Two-sided Dirac bounds for a quark with scalar confinement

In the continuum in two dimensions (ħ = c = 1, unit mass), the radial Dirac equations are G′ + κG/r = (1 + S + E − V)F and F′ − κF/r = (1 + S − E + V)G, with V = 0 and S = 0.4√r. Bound the lowest level above −1 for κ = −1/2, κ = −3/2 and κ = 1/2. Errors are relative to E.

Bounds are rounded outwards (lower ones down, upper ones up). Errors come from the printed numbers.

Eliminating F shows that Q = ∫[(G′ + κG/r)²/(1 + S + E − V) + (1 + S − E + V)G²] dr vanishes on an eigenfunction. Its denominator is positive for E > −1, as V ≤ S. Completing the square with any guess y(r) for −F/G gives Q ≥ ∫(1 + y²)(L − E)G² dr, where L = V + ((1 + S)(1 − y²) + y′ − 2κy/r)/(1 + y²). So E ≥ inf L. Since Q falls as E rises, any G with Q < 0 at a trial energy puts a level below it (Talman's minimax). Averages are taken in G². From a simple start, and with coefficients from convex optimization, each step adds the term that does best and can be rounded and proved in interval arithmetic, with near ties going to the shorter formula. A few of the others, picked by rank, are compared with it, using unrounded and uncertified optima. The tables give L at a few radii, the lower bound's error, and the time to round and prove it. Errors are measured from the middle of a validated node count's interval.

Take κ = −1/2.
1. With y = 0.2, L = V + (0.96(1 + S) + 0.2/r)/1.04 ≥ 1.484, tightest at r ≈ 1.0.
2. Adding r/(2 + r) removes 96% of the error. That gain would be 98% as large with e^(−0.5r) and 52% with r/(0.25 + r²). With y = 0.006 + 0.43r/(2 + r), y′ + y/r = 0.006/r + 0.43(4 + r)/(2 + r)² and L ≥ 1.5757, tightest at r ≈ 1.7.
3. Adding r/(4 + r²) removes 80% of the error. That gain would be 85% as large with r e^(−0.5r) and 11% with r e^(−20r). With y = 0.007 + 0.474r/(2 + r) − 0.0786r/(4 + r²), y′ + y/r = 0.007/r + 0.474(4 + r)/(2 + r)² − 0.6288/(4 + r²)² and L ≥ 1.57874, tightest at r ≈ 0.79 and 2.3.
4. Adding r/√(0.04 + r²) removes 44% of the error. That gain would be 98% as large with 1/(0.2 + r) and 62% with 1/(1 + r). With y = 0.0013 + 0.474r/(2 + r) − 0.0766r/(4 + r²) + 0.0049r/√(0.04 + r²), y′ + y/r = 0.0013/r + 0.474(4 + r)/(2 + r)² − 0.6128/(4 + r²)² + 0.0245(2 + 25r²)/(1 + 25r²)^(3/2) and L ≥ 1.57908, tightest at r ≈ 0.74 and 2.2.
A node count gives 1.579505 < E < 1.579506.
step | L(0.2) | L(0.65) | L(1.4) | L(2.4) | L(4) | error | time
1 | 2.050 | 1.517 | 1.497 | 1.575 | 1.710 | 6.0% | 10 ms
2 | 1.5764 | 1.5804 | 1.5762 | 1.5792 | 1.6054 | 0.24% | 70 ms
3 | 1.58079 | 1.57877 | 1.57899 | 1.57879 | 1.58582 | 0.048% | 0.2 s
4 | 1.57979 | 1.57911 | 1.57931 | 1.57912 | 1.58645 | 0.027% | 0.3 s
G = √r e^(−0.6r) has ⟨V + S⟩ = √30 √π/20 ≈ 0.48541 and ⟨0.6²/(2.603 + S − V)⟩ ≈ 0.11694, whose sum is below 0.603, so E ≤ 1.603 (1.5%). G = √r e^(−1.31√(r² + 9)) has ⟨V + S⟩ ≈ 0.4681801 and ⟨(1.31r/√(9 + r²))²/(2.57977 + S − V)⟩ ≈ 0.1115802, whose sum is below 0.57977, so E ≤ 1.57977 (0.017%). The Schrödinger equation gives about 1.6340, rest mass included, which these bounds exclude even without the node count.

Take κ = −3/2.
1. With y = 0.2, L = V + (0.96(1 + S) + 0.6/r)/1.04 ≥ 1.732, tightest at r ≈ 2.1.
2. Adding r/(5 + r) removes 98% of the error. That gain would be 97% as large with r e^(−0.1r). With y = 0.033 + 0.5196r/(5 + r), y′ + 3y/r = 0.099/r + 0.5196(20 + 3r)/(5 + r)² and L ≥ 1.7805, tightest at r ≈ 1.7 and 4.2.
3. Adding r/√(1 + r²) removes 84% of the error. That gain would be 94% as large with e^(−2r). With y = 0.009 + 0.507r/(5 + r) + 0.0291r/√(1 + r²), y′ + 3y/r = 0.027/r + 0.507(20 + 3r)/(5 + r)² + 0.0291(4 + 3r²)/(1 + r²)^(3/2) and L ≥ 1.78146, tightest at r ≈ 1.4 and 3.2.
A node count gives 1.781645 < E < 1.781646.
step | L(0.7) | L(1.6) | L(2.5) | L(3.7) | L(5) | error | time
1 | 2.056 | 1.751 | 1.738 | 1.789 | 1.864 | 2.8% | 10 ms
2 | 1.8001 | 1.7806 | 1.7809 | 1.7807 | 1.7810 | 0.064% | 90 ms
3 | 1.78152 | 1.78149 | 1.78154 | 1.78155 | 1.78312 | 0.010% | 0.2 s
G = r^(3/2) e^(−0.73r) has ⟨V + S⟩ = 35√146 √π/1168 ≈ 0.64177 and ⟨0.73²/(2.798 + S − V)⟩ ≈ 0.15527, whose sum is below 0.798, so E ≤ 1.798 (0.92%). G = r^(3/2) e^(−1.34√(r² + 16)) has ⟨V + S⟩ ≈ 0.6313678 and ⟨(1.34r/√(16 + r²))²/(2.78175 + S − V)⟩ ≈ 0.1503752, whose sum is below 0.78175, so E ≤ 1.78175 (0.0059%).

Take κ = 1/2.
1. With y = −0.718/r + 0.25, y′ − y/r = 1.436/r² − 0.25/r and L ≥ 1.756, tightest at r ≈ 0.019 and 2.3.
2. Adding 1/(5 + r) removes 99% of the error. That gain would be 99% as large with r e^(−0.1r). With y = −0.693/r + 0.537 − 2.231/(5 + r), y′ − y/r = 1.386/r² − 0.537/r + 2.231(5 + 2r)/(r(5 + r)²) and L ≥ 1.79306, tightest at r ≈ 3.1.
3. Adding r/(25 + r²) removes 83% of the error. That gain would be 91% as large with r e^(−0.2r). With y = −0.6944/r + 0.566 − 2.3684/(5 + r) − 0.1245r/(25 + r²), y′ − y/r = 1.3888/r² − 0.566/r + 2.3684(5 + 2r)/(r(5 + r)²) + 0.249r²/(25 + r²)² and L ≥ 1.79342, tightest at r ≈ 1.8 and 3.8.
A node count gives 1.7934953 < E < 1.7934954.
step | L(0.5) | L(1.5) | L(2.5) | L(3.7) | L(5) | error | time
1 | 1.962 | 1.790 | 1.758 | 1.796 | 1.859 | 2.1% | 0.1 s
2 | 1.79422 | 1.79330 | 1.79320 | 1.79331 | 1.79599 | 0.024% | 0.3 s
3 | 1.793511 | 1.793437 | 1.793457 | 1.793425 | 1.793690 | 0.0042% | 0.3 s
G = r^(3/2) e^(−0.71r) has ⟨V + S⟩ = 35√142 √π/1136 ≈ 0.65074 and ⟨(2/r − 0.71)²/(2.811 + S − V)⟩ ≈ 0.15969, whose sum is below 0.811, so E ≤ 1.811 (0.98%). G = r^(3/2) e^(−1.29√(r² + 16)) has ⟨V + S⟩ ≈ 0.63875466 and ⟨(2/r − 1.29r/√(16 + r²))²/(2.79359 + S − V)⟩ ≈ 0.15482780, whose sum is below 0.79359, so E ≤ 1.79359 (0.0053%).

Without the node counts, the best bounds above put E(−3/2) − E(−1/2) between 0.20169 and 0.20267, and E(1/2) − E(−3/2) between 0.01167 and 0.01213, which fixes the sign of this spin–orbit splitting.